Temple's bound by hand for the lowest S level of charges −1, −2, +5 with masses 5, 1, ∞

Particles 1, 2 and 3 have charges −1, −2, +5 and masses 5, 1, ∞, and move in continuous space. With ħ = 1,
H = p₁²/10 + p₂²/2 − 5/r₁ − 10/r₂ + 2/r₁₂,
where r₁ and r₂ are measured from particle 3.
The S sector has L = 0 and even parity. Its continuum starts at E∞ = −62.5, the 1s energy of the pair (1, 3). Enclose its lowest level E₁ with a single exponential, relative to the binding energy B = E∞ − E₁.

Bounds are rounded outwards (lower ones down, upper ones up). Gaps and the final percentages come from the printed numbers.

The next level. Removing the positive term 2/r₁₂ lowers the first levels to −112.5 (1s1s) and −75 (1s2s), so, rounding down, E₂ ≥ −75. With no level in between, (H − E₁)(H + 75) ≥ 0, which is Temple's E₁ ≥ ⟨H⟩ − σ²/(−75 − ⟨H⟩) for a state with ⟨H⟩ < −75 and variance σ².

An uncorrelated function. Take φ = exp(−25r₁ − 9r₂), with θᵢ the angle at particle i:
Hφ/φ = −103 − 1/r₂ + 2/r₁₂.
Here ⟨1/r₂⟩ = 9 and ⟨1/r₁₂⟩ ≈ 7.9057, so ⟨H⟩ ≈ −103.0000 − 9.0000 + 15.8114 = −96.1886, which rounds up to −96.188. Also ⟨1/r₁₂²⟩ ≈ 111.43, ⟨1/r₂²⟩ = 162 and ⟨1/(r₂r₁₂)⟩ = 119475/1156. The covariances of 1/r₂ and 1/r₁₂ are
[81.0, 32.2; 32.2, 48.9].
Weighted by the coefficients in Hφ/φ, the diagonal gives 81 + 196 and the cross terms −129, so σ² ≈ 148. Subtracting 148/21.188 gives −103.18 ≤ E₁ ≤ −96.188.

A correlated function. Take φ = exp(−25r₁ − 10r₂ + 1.3r₁₂):
Hφ/φ = −113.514 + 0.44/r₁₂ + 6.5 cos θ₁ + 13 cos θ₂.
Here ⟨1/r₁₂⟩ ≈ 7.52918, ⟨cos θ₁⟩ ≈ 0.353167 and ⟨cos θ₂⟩ ≈ 0.882918, so ⟨H⟩ ≈ −113.51400 + 3.31284 + 2.29559 + 11.47793 = −96.42764, which rounds up to −96.4276. The covariances of 1/r₁₂, cos θ₁ and cos θ₂ are
[43.0, −0.274, −0.686; −0.274, 0.293, −0.0274; −0.686, −0.0274, 0.0548].
Weighted by the coefficients in Hφ/φ, the diagonal gives 8.32 + 12.38 + 9.26 and the cross terms −14.05, so σ² ≈ 15.91. Subtracting 15.91/21.4276 gives −97.171 ≤ E₁ ≤ −96.4276.

For scale, a separate calculation with 91 Hylleraas terms gives −96.53894 ≤ E₁ ≤ −96.53873, whose upper end gives B ≈ 34.0. These are several choices of exp(−αr₁ − βr₂ + γr₁₂), some tuned on a coarse grid:
choice | α, β, γ | E₁ ≤ | σ² | E₁ ≥ | gap/B
hydrogenic | 25, 10, 0 | −95.298 | 227.8 | −106.53 | 0.33
tuned for ⟨H⟩ at γ = 0 | 24.5, 8.5, 0 | −96.315 | 165.1 | −104.07 | 0.23
tuned for Temple at γ = 0 | 25, 9, 0 | −96.188 | 148 | −103.18 | 0.21
tuned for ⟨H⟩ | 24.5, 9, 0.6 | −96.462 | 66.5 | −99.57 | 0.091
tuned for Temple | 25, 10, 1.3 | −96.4276 | 15.91 | −97.171 | 0.022
exact cusps | 25, 10, 5/3 | −96.379 | 27.37 | −97.660 | 0.038

One more term, ψ = (1 + t f) exp(−25r₁ − 10r₂ + 1.3r₁₂), with t chosen for the lower bound:
f | t | E₁ ≤ | σ² | E₁ ≥ | gap/B
r₁₂² | −0.67 | −96.353 | 15.5 | −97.079 | 0.021
r₁r₂ cos θ₃ | 3.4 | −96.478 | 7.67 | −96.836 | 0.011
r₂ | 0.088 | −96.44544 | 15.024 | −97.147 | 0.021
r₂² | 1 | −96.453 | 14.12 | −97.112 | 0.019
The table leaves out f = r₁₂, (r₁ − r₂)², r₁r₂, r₁ and (r₁₂ − r₂), each of which removes under 3% of the lower bound's error. For f = r₁r₂ cos θ₃, in Lehmann's form, E₁ ≥ −75 + ‖(H + 75)ψ‖²/⟨ψ|H + 75|ψ⟩ ≈ −75 − (475.1 − 4.032t + 0.5100t²)/(21.43 + 0.008345t − 0.004994t²), which at t = 3.4 is at least −96.836.

Measured from −96.53873, that function's upper bound is 0.18% of B higher and its lower bound 0.87% lower, against 47% without repulsion.